Proving the ground-state spin of an eight-site piece of the triangular lattice as a hopping varies

The sites, with one orbital each, lie on a triangular grid:

 1   2   3
   4       5   6
     7   8

The nine nearest-neighbour bonds are 1–2–3, 5–6, 7–8, 1–4, 2–4, 3–5, 4–7 and 5–8. The Hamiltonian is H = −t Σ hᵢⱼ + U Σ nᵢ↑nᵢ↓, where hᵢⱼ = Σσ (c†ᵢσ cⱼσ + h.c.) hops along a bond. Here t = 1 and U = 12, so energies are in units of t.

Let H(λ) be this Hamiltonian with the hopping on 1–4 multiplied by λ. E(S) is the finite model's lowest energy with eight electrons and total spin S. Which spin is lowest at each point of 0.6 ≤ λ ≤ 1.2?

Lower bounds are rounded down, intervals where the spin is proved are rounded inwards, and those that contain a crossing outwards. Percentages come from the printed intervals.

Values on a grid prove nothing in between, but each E is a minimum of functions linear in λ, and so is concave. It therefore lies above the chord through any two lower bounds, between their points, and below the straight line ⟨H(λ)⟩ of any one trial state, whose slope is that state's hopping energy on the scaled bonds per unit λ. The lower bounds below come from verified Cholesky factorizations (the numbers of multiplets are 1764 for S = 0 and 2352 for S = 1; 11 s in all), and the lines from the lowest state at each point, rounded upwards.

λ | E(0) ≥ | line above E(0) | E(1) ≥ | line above E(1) | other spins ≥
0.6 | −1.6620 | −1.5196 − 0.2372λ | −1.7368 | −1.7178 − 0.0314λ | −1.3761
0.84 | −1.7448 | −1.368 − 0.4484λ | −1.7480 | −1.6907 − 0.0681λ | −1.3870
0.9 | −1.7731 | −1.3268 − 0.4957λ | −1.7526 | −1.6755 − 0.0854λ | −1.3924
1.2 | −1.9538 | −1.1121 − 0.7013λ | −1.8104 | −1.3344 − 0.3965λ | −1.4793

The lines above E(0) from λ = 0.9 and 1.2 meet at λ ≈ 1.04426, at a height of −1.8444. The nearest rival chord, under E(1), is at −1.7804 there and clears both ends too, so S = 0 on that whole interval. Between λ = 0.84 and 0.9, the chord under E(0) minus the line −1.6907 − 0.0681λ above E(1) goes from 0.003104 to −0.02111, which gives S = 1 from 0.84 up to 0.8476. Between λ = 0.9 and 0.84, the chord under E(1) minus the line −1.3268 − 0.4957λ above E(0) goes from 0.02033 to −0.004812, which gives S = 0 from 0.9 down to 0.852. The points were chosen one at a time, each near the middle of a long stretch that was still open. Using every interval's chords and the lines from its two ends, they decide this much:

point added | proved | share of the range left open
0.6 and 1.2 | S = 1 on (0.6, 0.764); S = 0 on (0.953, 1.2) | 32%
0.9 | S = 1 on (0.6, 0.827); S = 0 on (0.855, 1.2) | 4.7%
0.84 | S = 1 on (0.6, 0.8476); S = 0 on (0.849, 1.2) | 0.23%

The triplet and the singlet cross somewhere in 0.8476 ≤ λ ≤ 0.8490. At λ = 0.84 their lines' slopes are −0.0681 and −0.4484, so raising λ favours the singlet.